Raising a lower bound a few operators at a time: one C–N π bond and two lone pairs of thiazole with its C4–H8 bond stretched to 1.75 Å

Thiazole (C₃H₃NS, SMILES c1cscn1, with its heavy atoms numbered from the left), with its C4–H8 bond stretched from 1.07 to 1.75 Å. Bond lengths in Å: C4–N 1.28. We keep 6 electrons in 4 atom-centred combinations of RHF/6-31G orbitals, and freeze the other 38. They are 1 = sp(N), 2 = p(C4), 3 = p(N), 4 = p(S).

Let a_p and b_p remove an up and a down electron from orbital p, and E_pq = a_p†a_q + b_p†b_q. Then H = Σ h_pq E_pq + ½ Σ (pq|rs) (E_pq E_rs − δ_qr E_ps) is defined by these rounded integrals, with h_pq = h_qp and (pq|rs) = (qp|rs) = (rs|pq). Any others are set to zero. That can drop small repulsion integrals, apart from their mean field, which we add to h. With that and the rounding, this H is only a model of the active space. Energies are in millihartree.
h11 = −2584, h22 = −1919, h33 = −2447, h44 = −1654, h23 = −136, h24 = −94, h34 = −9
(11|11) = 739, (11|22) = 314, (11|33) = 612, (11|44) = 183, (22|22) = 592, (22|33) = 340, (22|44) = 261, (33|33) = 680, (33|44) = 202, (44|44) = 463
(12|12) = 2, (13|13) = 68, (23|23) = 5, (24|24) = 3, (34|34) = 2
(11|23) = −13, (11|24) = −6, (11|34) = 15, (22|23) = −8, (22|34) = 6, (33|23) = −12, (33|24) = −6, (33|34) = 16, (44|23) = −3, (44|24) = 3, (44|34) = 7
(12|13) = −5, (13|14) = 3

E₀ is the lowest energy of this finite-basis H for 6 electrons with total spin 0. ⟨H⟩ is linear in the moments γ_pq = ⟨E_pq⟩ and Γ(pq|rs) = ⟨E_pq E_rs⟩ − δ_qr γ_ps, the spin-free one- and two-electron reduced density matrices (RDMs). As H is real, we can take the state to be real, with γ_pq = γ_qp and Γ(pq|rs) = Γ(rs|pq) = Γ(qp|sr). Minimizing ⟨H⟩ over all values of the moments that meet a chosen set of necessary conditions is a semidefinite program, and gives a lower bound (the variational 2-RDM method, or bootstrap).

Our operators are the excitations E_pq, the triplet excitations M_pq = √6 b_p†a_q, the singlet pairs S_pq = b_q a_p + b_p a_q, the triplet pairs T_pq = √6 a_q a_p, the hole pairs S† and T†, and c_p = √2 a_p and c†. The square roots only clear fractions. Averaging a state over all directions of its spin leaves γ and Γ unchanged, so we always do so, for trial states too. Then γ and Γ determine the averages of our operators' products. Normal ordering gives
⟨M_pq†M_rs⟩ = 3δ_pr γ_qs − Γ(qp|rs) − 2Γ(qs|rp)
⟨S_pq†S_rs⟩ = Γ(pr|qs) + Γ(ps|qr)
⟨T_pq†T_rs⟩ = Γ(pr|qs) − Γ(ps|qr)
For holes, add 2δ_pq w_rs + 2δ_rs w_pq − δ_ps w_rq − δ_rq w_ps to each Γ(pq|rs), where w = δ − γ.

The N-representability conditions that we impose are:
- Sum rules, two for the number of electrons and one for the total spin: R = Σ γ_pp − 6, R_pq = Σ_r Γ(pq|rr) − 5γ_pq and V_pq = Σ_r Γ(pr|rq) + γ_pq are zero.
- Box bounds: 0 ≤ γ_pp ≤ 2, 0 ≤ Γ(pp|qq) ≤ 4, and any other γ is within ±1 and Γ within ±2.
- ⟨A†A⟩ ≥ 0 for each single operator A above.
- The square O†O has ⟨O†O⟩ ≥ 0 for every real combination O of the operators in a chosen basis, so that their moment matrix ⟨A†B⟩ is positive semidefinite. It has a block for each type of operator, and the constant 1 counts as type E. Complete blocks give the P (S, T), Q (S†, T†) and G (E, M) conditions. With only two holes, Q alone would already be exact.

This H is small enough to diagonalize, so we do that first. To make a trial state, we take the main kets of the exact lowest state, and optimize and round their amplitudes. This trial state, which we don't normalize, gives an upper bound. In its kets, pq creates the singlet pair a_p†b_q† + a_q†b_p†, and pp creates a_p†b_p†.
ψ = 50|11 23 44⟩ + 42|11 33 44⟩ + 28|11 22 44⟩ + 19|11 24 33⟩ − 18|11 22 34⟩ + 5|11 22 33⟩ − 2|22 33 44⟩
Its energy is U ≈ −8158.778, and its correlation energy, counted from the determinant of its most occupied natural orbitals, is 25. The orbitals hold 2.00, 0.97, 1.19 and 1.84 electrons. By the gap we mean U minus the lower bound, and by a gain or loss a rise or fall of the lower bound. We also solve with complete blocks beforehand, and use that bound and E₀ to judge our progress and decide when to stop.

We start with these operators in the basis:
Complete blocks: S
The bound is then −8412.9.

At each step we look for single operators or small groups that would rule out the current minimizer, and shortlist them, mainly by cheap estimates that use ψ. We try each candidate by solving again, and keep the one that raises the bound most per operator. Those that we show or work through are picked afterwards: the winner, and a sample that favours large gains and violations. Choices are made before rounding, and ties or very near ties are broken arbitrarily. Gains, losses and computed bounds follow from the rounded gaps, so a very small gain or loss shows as zero. Moments, matrix entries, weights and other diagnostics are each rounded from unrounded values, so they can disagree in the last digits, or show as zero when small. Numbers are computed in floating point unless they are called proved. Proved bounds are rounded outwards, and the windows between them come from the printed numbers, as do percentages. By the minimizer we mean the optimal moments, taken near their analytic centre if they aren't unique.

The dual solution is a certificate: it writes ⟨H⟩ as the bound plus nonnegative terms, such as weighted squares. A term's slack is its value in ψ, so the slacks add up to the gap and show where the bound, or ψ, falls short. In a tight certificate, an operator's square can therefore have a large weight only if the operator nearly annihilates ψ. A certificate's split into squares isn't unique, so squares that we quote in different places can come from different splits. In tables, O combines the new operators, and perhaps some already in the basis, so that its square has a negative average at the minimizer.

Step 1. The gap is 254.1. We try 22 candidates, and show 9.
Terms with most slack, taking at most one from each block: the square of S33 + 0.91 S11 + 0.17 S22 + 0.14 S23 + … with weight 14 has 71; the square of S22† with weight 46 has 36.
The off-diagonal moments that lower the minimizer's energy most, relative to ψ, are γ24 = 0.96 (0.40 in ψ; coefficient −188 in ⟨H⟩, counting every term with this moment), Γ(13|13) = −0.98 (−0.01 in ψ; coefficient 68 in ⟨H⟩), γ23 = 1 (0.86 in ψ; coefficient −272 in ⟨H⟩) and Γ(24|33) = 2 (0.60 in ψ; coefficient −12 in ⟨H⟩).
add | O | ⟨O†O⟩ | in ψ | gain
E33, E42 | E42 − 0.6 E33 | −1.5 | 0.15 | 38.8
M13, M21, M31 | M13 − M21 − M31 | −13 | 0.4 | 59.0
M13, M31 | M13 − 0.9 M31 | −2.6 | 1.9 | 27.8
M14, M41 | M41 + 0.9 M14 | −6.2 | 0.49 | 5.1
M23, M43 | M43 + 0.8 M23 | −4.2 | 0.21 | 41.2
S11†, S33† | S11† + S33† | −3.9 | 0.30 | 55.9
S22†, S24† | S22† + S24† | −3.3 | 0.24 | 90.5
T13†, T14† | T13† + T14† | −6.4 | 0 | 18.6
c2†, c4† | c4† + 0.7 c2† | −0.81 | 0.10 | 82.1
We keep S22† and S24†. The operator S22† + 2.6 S24† puts an electron into the bonding combination of p(C4) and p(S), φ2 + 2.6φ4 (where φ_p is orbital p), which already holds 2.00 electrons. So its square averages to only 0.024 in ψ, against 0.79 for S22† alone. The new certificate has S22† in the square of S24† + 0.78 S22†, with weight 53, and its cross terms with S22† supply −166 of the coefficient −188 of γ24 in ⟨H⟩.

Step 2. The gap is 163.6. We try 22 candidates, and show 11.
Terms with most slack: the square of S33 + 0.66 S22 + 0.62 S11 − 0.5 S24 + … with weight 19 has 71; 213(1 − γ23) has 30.
(a) The minimizer has Γ(24|44) = −0.33 (0.38 in ψ; coefficient 6 in ⟨H⟩). For A = S24† and B = S44†,
⟨A†A⟩ = 2 − γ22 − γ44 + Γ(22|44) + Γ(24|42) = 0.08
⟨A†B⟩ = −2γ24 + 2Γ(24|44) = −1.79, ⟨B†B⟩ = 4 − 4γ44 + 2Γ(44|44) = 0
So O = A + B has ⟨O†O⟩ = −3.5, against 0.09 in ψ.
Adding S44† gains 20.6.
(b) The minimizer has Γ(22|34) = 2 (−0.48 in ψ; coefficient 12 in ⟨H⟩). For A = S24† and B = S23†,
⟨A†A⟩ = 2 − γ22 − γ44 + Γ(22|44) + Γ(24|42) = 0.08
⟨A†B⟩ = −γ34 + Γ(22|34) + Γ(23|42) = 1.37, ⟨B†B⟩ = 2 − γ22 − γ33 + Γ(22|33) + Γ(23|32) = 0.91
So O = A − 0.7B has ⟨O†O⟩ = −1.4, against 0.11 in ψ.
Adding S23† gains 47.0.
(c) The minimizer has Γ(13|41) = 1.89 (0.35 in ψ; coefficient 6 in ⟨H⟩) and Γ(11|34) = −2 (−0.69 in ψ; coefficient 30 in ⟨H⟩). For A = T13† and B = T14†,
⟨A†A⟩ = 6 − 3γ11 − 3γ33 + Γ(11|33) − Γ(13|31) = 0
⟨A†B⟩ = −3γ34 + Γ(11|34) − Γ(13|41) = −3.35, ⟨B†B⟩ = 6 − 3γ11 − 3γ44 + Γ(11|44) − Γ(14|41) = 0
So O = A + B has ⟨O†O⟩ = −6.7, against 0 in ψ.
Adding T13† and T14† gains 19.0.
Gains from other candidates: E11, E22 and E34 → 20.0; E11, E22 and E43 → 20.8; E13 and E14 → 14.0; M13, M21 and M31 → 40.9; M23, M24 and M32 → 31.2; M23, M24 and M34 → 44.6; M32 and M42 → 16.0; T23† and T24† → 19.0.
We keep S23†, which puts a singlet pair into p(C4) and p(N). The operator S23† − 2.3 S24† puts an electron into the combination of orbitals φ3 − 2.3φ4, which already holds 1.99 electrons. So its square averages to only 0.018 in ψ, against 1.1 for S23† alone. The new certificate has S23† in the square of S23† + 0.8 S22† − 0.4 S24†, with weight 90.

If a square averages to −v at the minimizer, forcing it up to zero should raise the bound by about kv²/2, where k is its stiffness. A new operator often gains more than that, since it allows other squares too. One extra solve gives the stiffness of every square: 1/k = gᵀ(∇²Φ)⁻¹g, where g is the gradient of that average with respect to the independent moments, and Φ = −μ Σ log det is the interior-point solver's barrier, summed over the blocks and scalar inequalities, at the central path's point with μ = gap/200. These estimates can be a poor guide, so we leave them out at steps where box bounds account for much of the gap, and out of a step's table, or its set of worked examples, if that has an estimate far above the gap.

Step 3. The gap is 116.6. We try 22 candidates, and show 11.
(a) The minimizer has Γ(13|13) = −1.15 (−0.01 in ψ; coefficient 68 in ⟨H⟩), γ11 = 2.00, γ33 = 1.33, Γ(11|33) = 2.66 and Γ(13|31) = −1.33. For O = M13 − 0.7 M31,
⟨O†O⟩ = [3γ33 − 2Γ(11|33) − Γ(13|31)] + 0.49[3γ11 − 2Γ(11|33) − Γ(13|31)] + 4.2Γ(13|13) = 0.00 + 0.98 − 4.83 = −3.85, against 1.1 in ψ.
Adding M13 and M31 would give the enlarged matrix the lowest eigenvalue −2.6, whose eigenvector's square has stiffness 38, which suggests a gain of 128, except that a gain can't exceed the gap. They gain 50.6.
(b) The minimizer has Γ(11|11) = 2.00 and Γ(33|33) = 0.66. For O = S11† + S33†,
⟨O†O⟩ = [4 − 4γ11 + 2Γ(11|11)] + [4 − 4γ33 + 2Γ(33|33)] + 4Γ(13|13) = 0.00 + 0.00 − 4.60 = −4.60, against 0.30 in ψ.
Adding S11† and S33† would give eigenvalue −3.2 and stiffness 30, so we expect 154, except that a gain can't exceed the gap. They gain 82.1, and separately they gain 8.4 and 15.4.
(c) The minimizer has Γ(14|14) = 1.55 (0.00 in ψ; coefficient 0 in ⟨H⟩), γ44 = 1.66, Γ(11|44) = 3.31 and Γ(14|41) = −1.66. For O = M14 + 0.9 M41,
⟨O†O⟩ = [3γ44 − 2Γ(11|44) − Γ(14|41)] + 0.81[3γ11 − 2Γ(11|44) − Γ(14|41)] − 5.4Γ(14|14) = 0.02 + 0.84 − 8.37 = −7.51, against 0.40 in ψ.
Adding M14 and M41 would give eigenvalue −4.2 and stiffness 0.49, so we expect 4.3. They gain 1.8. The new minimizer satisfies this square mainly by moving Γ(14|14) from 1.55 to 0.00.
Gains from other candidates: E11, E22 and E43 → 19.8; E22 and E34 → 6.1; E32 and E42 → 7.7; M32 and M42 → 10.5; S11† → 8.4; S33† → 15.4; S34† → 6.0; T23† and T24† → 20.0.
We keep S11† and S33†. To see why S33† and S23† go together, note that S33†|11 22 44⟩ = −S23†|11 23 44⟩. These kets have amplitudes 28 and 50 in ψ, so they cancel in S33† + 0.56 S23†. Its square averages to 0 in ψ, against 0.35 for S33† alone. The new certificate has S33† in the square of S33† + 0.58 S23† + 0.44 S11† − 0.21 S24† + …, with weight 34, and its cross terms with S33† supply 59 of the coefficient 68 of Γ(13|13) in ⟨H⟩.

Step 4. The gap is 34.5. We try 22 candidates.
Terms with most slack: 11(2 + Γ(11|34)) has 15; the square of S22 − 0.88 S24 − 0.52 S23 − 0.36 S33 + … with weight 9.1 has 6.
As a check, we then solve for each operator not yet in block S†, with these gains: S12† → 0.0; S13† → 0.0; S14† → 0.0; S34† → 6.5; S44† → 10.5.
The best of these is also the best of our candidates. We keep S44†, which puts a singlet pair into p(S). Note that S44†|11 22 33⟩ = S22†|11 33 44⟩. These kets have amplitudes 5 and 42 in ψ, so they cancel in S44† − 0.12 S22†. Its square averages to less than 0.00001 in ψ, against 0.011 for S44† alone. The new certificate has S44† in the square of S44† − 0.06 S22† + 0.05 S24† + …, with weight 127.

Step 5. The gap is 23.97. We try 22 candidates, and show 9.
Slack in each block or other part of the certificate, leaving out any that rounds to zero: box bounds 18.5, S 5.0, S† 0.5.
The minimizer has Γ(13|14) = −0.59 (−0.01 in ψ; coefficient 6 in ⟨H⟩), γ11 = 1.98, γ33 = 1.20, Γ(11|33) = 2.35, Γ(11|44) = 3.67, Γ(13|31) = −1.18 and Γ(14|41) = −1.80. For O = M13 − 0.9 M41,
⟨O†O⟩ = [3γ33 − 2Γ(11|33) − Γ(13|31)] + 0.81[3γ11 − 2Γ(11|44) − Γ(14|41)] + 5.4Γ(13|14) = 0.08 + 0.32 − 3.19 = −2.79, against 0.34 in ψ.
Adding M13 and M41 gains 2.05.
Other candidates:
add | O | ⟨O†O⟩ | in ψ | gain
E11, E43 | E43 + 0.4 E11 | −0.76 | 0.32 | 12.25
E11, E43, E44 | E43 + 0.8 E11 − 0.5 E44 | −2.1 | 0.29 | 14.11
E13, E41 | E13 + 0.9 E41 | −0.90 | 0.11 | 2.00
M13, M14 | M13 − M14 | −3.3 | 0.01 | 11.78
M13, M14, M41 | M13 − 0.7 M14 − 0.7 M41 | −4.6 | 0.21 | 12.06
S34† | S11† + S34† | −2.2 | 0.11 | 4.20
T13†, T14† | T13† + T14† | −5.7 | 0 | 13.90
T23†, T24† | T23† − T24† | −5.7 | 0 | 13.90
We keep T13† and T14†. Since T13† puts an electron into the nearly full sp(N), it nearly annihilates ψ, and its square averages to about 0 there. The new certificate has T13† in the square of T13† + 0.002 T14†, with weight 1348, and its cross terms with T13† supply 6.0 of the coefficient 30 of Γ(11|34) in ⟨H⟩.

Step 6. The gap is 10.07. We try 22 candidates, and show 9.
Terms with most slack: the square of S13 − 0.81 S12 + 0.61 S14 with weight 11 has 3.2; 10(2 − Γ(11|23)) has 2.8.
Off the diagonal, the energy is lowered most by Γ(11|34) = −0.98 (−0.69 in ψ; coefficient 30 in ⟨H⟩), Γ(11|23) = 2 (1.72 in ψ; coefficient −26 in ⟨H⟩) and Γ(13|14) = −0.49 (−0.01 in ψ; coefficient 6 in ⟨H⟩).
The minimizer has Γ(13|14) = −0.49 (−0.01 in ψ; coefficient 6 in ⟨H⟩) and Γ(11|34) = −0.98 (−0.69 in ψ; coefficient 30 in ⟨H⟩). For A = M13, B = M41 and C = M14,
⟨A†A⟩ = 3γ33 − 2Γ(11|33) − Γ(13|31) = 0.00
⟨A†B⟩ = −3Γ(13|14) = 1.46, ⟨B†B⟩ = 3γ11 − 2Γ(11|44) − Γ(14|41) = 0.49
⟨A†C⟩ = 3γ34 − 2Γ(11|34) − Γ(13|41) = 1.04, ⟨B†C⟩ = −3Γ(14|14) = 0.01, ⟨C†C⟩ = 3γ44 − 2Γ(11|44) − Γ(14|41) = 0.00
So O = A − 0.7B − 0.6C has ⟨O†O⟩ = −3.0, against 0.21 in ψ.
Adding M13, M14 and M41 gains 4.69.
Other candidates:
add | O | ⟨O†O⟩ | in ψ | gain
E12, E13 | E12 + E13 | −0.90 | 0.002 | 3.58
E12, E13, E41 | E13 + 0.7 E12 + 0.6 E41 | −1.1 | 0.06 | 5.84
E21, E31 | E31 + 0.9 E21 | −0.69 | 0.10 | 2.90
M13, M14 | M13 − M14 | −2.1 | 0.01 | 2.83
M13, M31, M41 | M41 − 0.8 M13 − 0.5 M31 | −3.2 | 0.04 | 4.36
M31, M41 | M41 − 0.6 M31 | −1.0 | 0.10 | 2.24
S34† | S11† + 0.9 S34† | −1.6 | 0.09 | 6.36
T12† | T12† − T13† | −1.5 | 0 | 3.55
We keep S34†, which puts a singlet pair into p(N) and p(S). Note that S34†|11 22 34⟩ = −S22†|11 33 44⟩. These kets have amplitudes −18 and 42 in ψ, so they cancel in S34† − 0.43 S22†. Its square averages to less than 0.0001 in ψ, against 0.14 for S34† alone. The new certificate has S34† in the square of S34† + 0.18 S24† − 0.18 S22† + 0.02 S11† + …, with weight 58, and its cross terms with S34† supply 4.7 of the coefficient 6 of Γ(13|14) in ⟨H⟩.

Step 7. The gap is 3.71. We try 22 candidates, and show 8.
Terms with most slack: 10(2 − Γ(11|23)) has 2.8.
The minimizer has Γ(12|31) = −1.16 (−0.86 in ψ; coefficient −10 in ⟨H⟩), γ11 = 1.998, γ33 = 1.19, Γ(11|11) = 1.998, Γ(11|23) = 2, Γ(22|33) = 0.90 and Γ(23|32) = 0.39. For O = M11 − 0.2 M23,
⟨O†O⟩ = [3γ11 − 3Γ(11|11)] + 0.04[3γ33 − 2Γ(22|33) − Γ(23|32)] + 0.4[Γ(11|23) + 2Γ(12|31)] = 0.000 + 0.055 − 0.128 = −0.073, against 0.057 in ψ.
Adding M11 and M23 would constrain Γ(11|23), whose box-bound term has slack 2.82. They gain 2.62.
Other candidates:
add | O | ⟨O†O⟩ | in ψ | gain
E11, E23, E32 | E32 − 0.9 E11 + 0.9 E23 | −0.50 | 0.49 | 1.46
E11, E32, E44 | E11 − 0.8 E44 − 0.7 E32 | −0.27 | 0.47 | 1.23
E12, E13 | E12 + E13 | −0.61 | 0.002 | 2.99
M11, M22, M23 | M11 − 0.5 M23 + 0.3 M22 | −0.22 | 0.11 | 2.97
M12, M13 | M12 + M13 | −0.56 | 0.005 | 2.75
S13†, S14† | S13† + S14† | −0.10 | 0 | 0.61
T12† | T12† − T13† | −1.2 | 0 | 2.96
We keep T12†, which puts a triplet pair into sp(N) and p(C4). Since T12† puts an electron into the nearly full sp(N), it nearly annihilates ψ, and its square averages to about 0 there. The new certificate has T12† in the square of T12† − 0.002 T13†, with weight 1260, and its cross terms with T12† supply −5.0 of the coefficient −26 of Γ(11|23) in ⟨H⟩.

Step 8. The gap is 0.749. We try 22 candidates, and show 10.
Slack by part: S 0.66, S† 0.09.
Terms with most slack: the square of S22 − 0.89 S23 − 0.43 S24 + 0.37 S33 + … with weight 59 has 0.48.
The minimizer has Γ(22|33) = 0.890 (0.878 in ψ) and Γ(23|33) = 0.5482 (0.5459 in ψ; coefficient −24 in ⟨H⟩). For A = M23 and B = M33,
⟨A†A⟩ = 3γ33 − 2Γ(22|33) − Γ(23|32) = 1.396
⟨A†B⟩ = −3Γ(23|33) = −1.645, ⟨B†B⟩ = 3γ33 − 3Γ(33|33) = 1.913
So O = A + 0.9B has ⟨O†O⟩ = −0.015, against 0.011 in ψ.
Adding M23 and M33 would give eigenvalue −0.010 and stiffness 37000, so we expect 1.9, except that a gain can't exceed the gap. They gain 0.287.
Other candidates:
add | lowest eigenvector of the enlarged matrix | eigenvalue −v | eigenvector's square in ψ | k | kv²/2 | gain
E13, E14 | 0.7 E13 + 0.7 E14 | −0.021 | 0.0009 | 6600 | 1.5 | 0.502
M11, M23, M43 | 0.7 M11 − 0.7 M43 − 0.3 M23 | −0.070 | 0.0031 | 650 | 1.6 | 0.583
M11, M34 | M11 − 0.03 M34 | −0.0022 | 0.0022 | 120000 | 0.29 | 0.139
M11, M43 | M11 − 0.2 M43 | −0.017 | 0.016 | 3200 | 0.46 | 0.443
M12, M13 | 0.7 M12 − 0.7 M13 | −0.0086 | 0.0027 | 10000 | 0.37 | 0.213
M13, M14 | 0.7 M13 − 0.7 M14 | −0.063 | 0.0027 | 730 | 1.4 | 0.502
M24, M44 | 0.9 M44 + 0.4 M24 | −0.0034 | 0.0054 | 25000 | 0.14 | 0.085
S13†, S14† | 0.7 S13† + 0.7 S14† | −0.046 | 0 | 1400 | 1.5 | 0.595
c2†, c3†, c4† | 0.9 c4† + 0.5 c2† + 0.2 c3† | −0.0020 | 0.0080 | 65000 | 0.13 | 0.058
We keep S13† and S14†.

With 12 operators added, the bound is −8158.932 and the gap is 0.154. We stop here, because little is left to gain in this way.

To judge what completing one block would gain, we can add up kv²/2 over the negative eigenvectors that it would have at the last minimizer:
block | lowest eigenvalue | Σ kv²/2 | gain
E | −0.0013 | 0.15 | 0.107
M | −0.0050 | 0.19 | 0.107
S† | −0.0024 | 0.044 | 0.107
T | 0.0078 | 0 | 0.000
T† | 0 | 0 | 0.000
Completing every block, which gives all of P, Q and G, would leave a gap of 0.047. Adding the T1 and T2 conditions as well, ⟨O†O + OO†⟩ ≥ 0 for every cubic O, would leave 0.047.

Call an orbital full if it holds over 1.5 electrons in ψ, empty if under 0.5, and otherwise half-full. This is what the bound loses when a whole class of operators is taken out of the basis, leaving aside the constant and any linear operators:
block | takes electrons from | puts them into | operators | loss
S | full, full | – | 3 | 4.16
S | full, half-full | – | 4 | 157.9
S | half-full, half-full | – | 3 | 142.1
S† | – | full, full | 3 | 72.8
S† | – | full, half-full | 3 | 116.5
S† | – | half-full, half-full | 3 | 206.4
T† | – | full, half-full | 2 | 18.81
T† | – | full, full | 1 | 15.95

For a proof in whole numbers, we take the conditions that we chose, and leave out operators or split blocks wherever that loses little. We then search for whole numbers near their sum-of-squares certificate for 100⟨H⟩, by lattice reduction and simulated annealing, having found nothing good enough for 20⟨H⟩ or 40⟨H⟩. Each Gram matrix Z below is given by its lower triangle. It is positive semidefinite, since in Gaussian elimination every pivot is positive, and so Σ Z_AB ⟨A†B⟩ ≥ 0.

S22: 5331
S23: −5070 4844
S24: −3771 3588 2669
S33: 2514 −2416 −1780 1214
S34: 2156 −2064 −1527 1032 881
S44: 914 −871 −647 433 371 157
S11: 192 −183 −136 91 78 33 7
Pivots: 5331, 22, 1.4, 0.11, 0.12, 0.05, 0.05

S24†: 21423
S44†: 1097 20624
S11†: 136 −33 15170
S34†: 2277 526 72 12433
S22†: 4071 −839 −142 −2156 11155
S33†: 1780 −383 1609 315 −2389 9694
S23†: −2741 871 −67 2064 5570 2716 8000
Pivots: 21423, 20568, 15169, 12183, 9785, 8617, 0.34

S13†: 24610
S14†: 1447 15058
Pivots: 24610, 14973

T13†: 183564
T14†: 300 169364
T12†: −250 0 169064
Pivots: 183564, 169364, 169064

Single squares, with |O|² = O†O: 14188|S12†|²
Sum rules: 455729 R − 159991 R11 + 8139 R22 − 2100 R23 − 1200 R24 + 13017 R33 − 494 R34 − 6131 R44 + 166587 V11 − 11511 V22 − 1500 V23 − 833 V33 − 1694 V34 − 12281 V44
Subtract the averages of all these from 100⟨H⟩. For example, these coefficients of 100⟨H⟩ split as follows:
γ23: −27200 = −37698 (S†) + 1500 (T†) + 9000 (sum rules) − 2 (remainder)
γ24: −18800 = −24800 (S†) + 6000 (sum rules)
Γ(11|23): −2600 = −500 (T†) − 2100 (sum rules)
Γ(11|34): 3000 = 2894 (S†) + 600 (T†) − 494 (sum rules)
Γ(13|31): 6800 = 24610 (S†) − 183564 (T†) + 165754 (sum rules)
Γ(23|33): −2400 = −9664 (S) + 10864 (S†) − 3600 (sum rules)
Γ(23|44): −600 = −3054 (S) + 4554 (S†) − 2100 (sum rules)
The remainder is −815574 − 159γ11 − 2γ23 − γ44, which by the box bounds is at least −815896.
So E₀ ≥ −815896/100. The computed bound was −8158.932, so this shorter proof gives up 0.028.

With the trial state, we have proved −8158.960 ≤ E₀ ≤ −8158.778, a window of 0.182, or 0.73% of ψ's correlation energy. Our earlier diagonalization gave E₀ ≈ −8158.825, so the lower bound is off by 0.135 and the upper by 0.047.